Temple and Lehmann bounds for a Song–Lin-type potential for bottom–charm mesons in the s wave

In the continuum in three dimensions, H = −0.4∇² + V(r), in GeV and GeV⁻¹, for a reduced mass of 1.25, with V(r) = −0.9/√r + 0.5√r. Bound the lowest level E with ℓ = 0, using N-term polynomials in r times r e^(−0.9r) or in r² times r e^(−0.3r²) as reduced radial functions. Errors are relative to the kinetic energy.

Bounds are rounded outwards (lower ones down, upper ones up), and Temple's parameter ρ is rounded down. Errors and the gap come from the printed numbers.

Temple's bound, E ≥ ⟨H⟩ − σ²/(ρ − ⟨H⟩) with σ² = ⟨H²⟩ − ⟨H⟩², follows from (H − E)(H − ρ) ≥ 0. It needs a ρ above ⟨H⟩ and no higher than the rest of this sector's spectrum. Interval arithmetic shows V ≥ 0.8002 − 1.464/r. That Coulomb potential, a constant plus 0.4[−b/r] with b = 3.66, adds 0.4[−b²/(2n + 2)²] to that constant for n nodes. It therefore has its second level at 0.8002 + 0.4[−(3.66/4)²] ≈ 0.4653, so take ρ = 0.46. For reference, node counting gives 0.12023005 < E < 0.12023006, with a kinetic energy near 0.353. The tables give the N-term Ritz upper bound, that state's variance and Temple bound, and Lehmann's lower bound. Brackets give errors from the middle of the node count's interval.

For u = r e^(−0.9r), Hu/u = 0.72/r − 0.9/√r − 0.324 + 0.5√r. ⟨1/r⟩ = 0.9, ⟨1/√r⟩ = 9√5 √π/40 ≈ 0.891749 and ⟨√r⟩ = 5√5 √π/16 ≈ 1.23854, so ⟨H⟩ ≈ 0.140696. The square is 0.5184/r² − 1.296/r^(3/2) + 0.34344/r + 1.3032/√r − 0.795024 − 0.324√r + 0.25r, so ⟨H²⟩ ≈ 0.839808 − 1.386847 + 0.309096 + 1.162127 − 0.795024 − 0.401287 + 0.416667 ≈ 0.14454 and σ² ≈ 0.12474. Temple subtracts 0.12474/0.31930 ≈ 0.39067.
With u normalized and ru added, the matrices of 1, H and H² are S ≈ [[1, 1.66667], [1.66667, 3.7037]], H ≈ [[0.140696, 0.26945], [0.26945, 1.2429]] and G ≈ [[0.144539, −0.0958028], [−0.0958028, 0.98219]]. From the unrounded entries, Ritz's equation is λ² − 0.935091λ + 0.110449 ≈ 0. Lehmann's bound, the best Temple bound in the span, is the root below ρ of det(G − ρH − λ(H − ρS)), here λ² − 3.86035λ + 0.155143 ≈ 0.
N | Ritz | its σ² | its Temple bound | Lehmann
1 | 0.141 (5.9%) | 0.1247 | −0.250 (105%) | −0.250 (105%)
2 | 0.139 (5.3%) | 0.169 | −0.388 (144%) | 0.040 (23%)
3 | 0.1260 (1.6%) | 0.0447 | −0.008 (36%) | 0.099 (6.0%)
4 | 0.12078 (0.16%) | 0.00464 | 0.107 (3.7%) | 0.1167 (1.0%)
6 | 0.1202387 (0.0024%) | 0.000275 | 0.11942 (0.23%) | 0.11953 (0.20%)
8 | 0.1202318 (0.00049%) | 0.000516 | 0.1187 (0.43%) | 0.11958 (0.18%)
At N = 8 (0.1 s), the Ritz state's innermost 1% of probability carries 99% of σ², and its outermost 1% carries under 1%. The node count's ρ = 0.678 would take Lehmann's bound to 0.12009 (0.040%).

For u = r e^(−0.3r²), Hu/u = −0.9/√r + 0.72 + 0.5√r − 0.144r². ⟨1/√r⟩ ≈ 0.9001481, ⟨√r⟩ ≈ 1.178317 and ⟨r²⟩ = 5/2 = 2.5, so ⟨H⟩ ≈ 0.139025. The square is 0.81/r − 1.296/√r − 0.3816 + 0.72√r + 0.25r + 0.2592r^(3/2) − 0.20736r² − 0.144r^(5/2) + 0.020736r⁴, so ⟨H²⟩ ≈ 0.70797138 − 1.16659190 − 0.38160000 + 0.84838856 + 0.36418281 + 0.48607996 − 0.51840000 − 0.49489332 + 0.21600000 ≈ 0.061137 and σ² ≈ 0.041809. Temple subtracts 0.041809/0.32097 ≈ 0.1303.
Adding r²u gives S ≈ [[1, 2.5], [2.5, 10.4167]], H ≈ [[0.139025, 0.330602], [0.330602, 4.29674]] and G ≈ [[0.0611375, 0.122217], [0.122217, 3.62491]]. From the unrounded entries, Ritz's equation is λ² − 0.982059λ + 0.117134 ≈ 0. Lehmann's is λ² − 1.12503λ + 0.0107903 ≈ 0.
N | Ritz | its σ² | its Temple bound | Lehmann
1 | 0.1391 (5.3%) | 0.0418 | 0.008 (32%) | 0.008 (32%)
2 | 0.139 (5.3%) | 0.0416 | 0.009 (32%) | 0.009 (32%)
3 | 0.1245 (1.2%) | 0.0224 | 0.057 (18%) | 0.065 (16%)
4 | 0.1240 (1.1%) | 0.0208 | 0.062 (16%) | 0.067 (15%)
6 | 0.1218 (0.44%) | 0.0140 | 0.080 (11%) | 0.084 (10%)
8 | 0.12104 (0.23%) | 0.01054 | 0.089 (8.8%) | 0.092 (8.0%)
At N = 8 (0.1 s), the Ritz state's innermost 1% of probability carries 66% of σ², and its outermost 1% carries 2%.

With ρ = 0.46, the tables give at best 0.11958 ≤ E ≤ 0.1202318, a gap of 0.18%.